The mixture A₄B₄C₂ in a two-dimensional trap, with Coulomb forces

Four bosons A of mass 3, four bosons B of mass 1 and two bosons C of mass 3 move in ℝ², each with p²/2m + ½mx² (ħ = ω = 1). A pair at distance r has V = 0.1/r for AA, V = 0.1/r for AB, V = 0.3/r for AC, V = 0.1/r for BB, V = 0.3/r for BC and V = 0.9/r for CC. E is the ground-state energy.

Bounds, including those on the pairs' levels, are rounded outwards (lower ones down, upper ones up). The gap and its percentage come from the printed numbers.

The total mass is 12 + 4 + 6 = 22. Post's identity makes H − 1 a sum of pair terms ½wp² + ½kr² + V, with k = mm′/22 and w = (m + m′)²/(22mm′). Bazley's projection certifies their levels.
pair | number | k | w | √(wk) | first order | level ≥
AA | 6 | 9/22 | 2/11 | 0.2727 | 0.2727 + 0.2171 | 0.4584
AB | 16 | 3/22 | 8/33 | 0.1818 | 0.1818 + 0.1535 | 0.3120
AC | 8 | 9/22 | 2/11 | 0.2727 | 0.2727 + 0.6512 | 0.7248
BB | 6 | 1/22 | 2/11 | 0.09091 | 0.0909 + 0.1253 | 0.1890
BC | 8 | 3/22 | 8/33 | 0.1818 | 0.1818 + 0.4605 | 0.4969
CC | 1 | 9/22 | 2/11 | 0.2727 | 0.2727 + 1.9537 | 1.2704
So E ≥ 1 + 6 × 0.4584 + 16 × 0.3120 + 8 × 0.7248 + 6 × 0.1890 + 8 × 0.4969 + 1.2704 = 20.9204.

The internal kinetic energy of A₄, B₄ and C₂ can be reshared, since any normalized mix of pᵢ − P/N, pⱼ − P′/N′ and two species' relative momentum is conjugate to r, with P and P′ their total momenta. A share s from N bosons of total mass M gives like pairs w = 4s/M, and n unlike pairs √w = Σ√(s(N − 1)²/Mn) + √((M + M′)²/22MM′n). A gives 0.55 (was 6/11) to AA, 0.18 (was 2/11) to AB and 0.27 (was 3/11) to AC; B gives 0.56 (was 6/11) to AB, 0.17 (was 2/11) to BB and 0.27 (was 3/11) to BC; C gives 0.52 (was 6/11) to AC, 0.18 (was 2/11) to BC and 0.3 (was 3/11) to CC (1.6 s to optimize).
pair | w, rounded down | √(wk) | first order | level ≥
AA | 0.55 × 1/3 ≥ 0.18333 | 0.2739 | 0.2739 + 0.2166 | 0.4593
AB | [√(0.18 × 3/64) + √(0.56 × 9/64) + √(1/66)]² ≥ 0.24559 | 0.1830 | 0.1830 + 0.1530 | 0.3129
AC | [√(0.27 × 3/32) + √(0.52 × 1/48) + √(9/352)]² ≥ 0.17899 | 0.2706 | 0.2706 + 0.6538 | 0.7232
BB | 0.17 × 1 ≥ 0.17000 | 0.08790 | 0.0879 + 0.1275 | 0.1867
BC | [√(0.27 × 9/32) + √(0.18 × 1/48) + √(25/1056)]² ≥ 0.24075 | 0.1812 | 0.1812 + 0.4613 | 0.4964
CC | 0.3 × 2/3 ≥ 0.20000 | 0.2860 | 0.2860 + 1.9077 | 1.2815
Now E ≥ 1 + 6 × 0.4593 + 16 × 0.3129 + 8 × 0.7232 + 6 × 0.1867 + 8 × 0.4964 + 1.2815 = 20.9207.

From above take exp(−½Σar²), with a = 0.31 for AA, 0.11 for AB, 0.2 for AC, 0.027 for BB, 0.045 for BC and −0.034 for CC. A pair has ⟨r²⟩ = R and ⟨1/r⟩ = √(π/R), where R is its resistance in a network of conductances a. Modes within A have stiffness 4 × 0.31 + 4 × 0.11 + 2 × 0.2 = 2.08, within B have stiffness 4 × 0.11 + 4 × 0.027 + 2 × 0.045 = 0.638 and within C have stiffness 4 × 0.2 + 4 × 0.045 − 2 × 0.034 = 0.912. Energies are rounded up.
pair | R | (1/2)a(1/m + 1/m′) | (1/2)kR | ⟨V⟩ | all such pairs
AA | 2/2.08 ≈ 0.9615 | 0.1034 | 0.1967 | 0.1808 | 2.8854
AB | (3/4)/2.08 + (3/4)/0.638 + 1/2.054 ≈ 2.023 | 0.0734 | 0.1380 | 0.1247 | 5.3776
AC | (3/4)/2.08 + (1/2)/0.912 + 1/1.89887 ≈ 1.4355 | 0.0667 | 0.2937 | 0.4439 | 6.4344
BB | 2/0.638 ≈ 3.135 | 0.0270 | 0.0713 | 0.1002 | 1.1910
BC | (3/4)/0.638 + (1/2)/0.912 + 1/1.1981 ≈ 2.558 | 0.0300 | 0.1745 | 0.3325 | 4.2960
CC | 2/0.912 ≈ 2.193 | −0.0113 | 0.4486 | 1.0773 | 1.5146
With the centre of mass, E ≤ 22.6990.

So 20.9207 ≤ E ≤ 22.6990. The gap 1.7783 is 16% of the trial state's Σ|⟨V⟩| = 11.0, and resharing gained little. Gaussians of the unrounded widths overshoot the reshared levels by totals of 0.0812 for AA, 0.1680 for AB, 0.6140 for AC, 0.0715 for BB, 0.4612 for BC and 0.2900 for CC, leaving 0.0924 for the trial state's extra kinetic energy and rounding.

Scaling every V gives:
V for AB | A's share to AB | Post | reshared | upper
0.02/r | 0.19 | 12.773 | 12.778 | 12.928
0.4/r | 0.18 | 40.343 | 40.344 | 49.122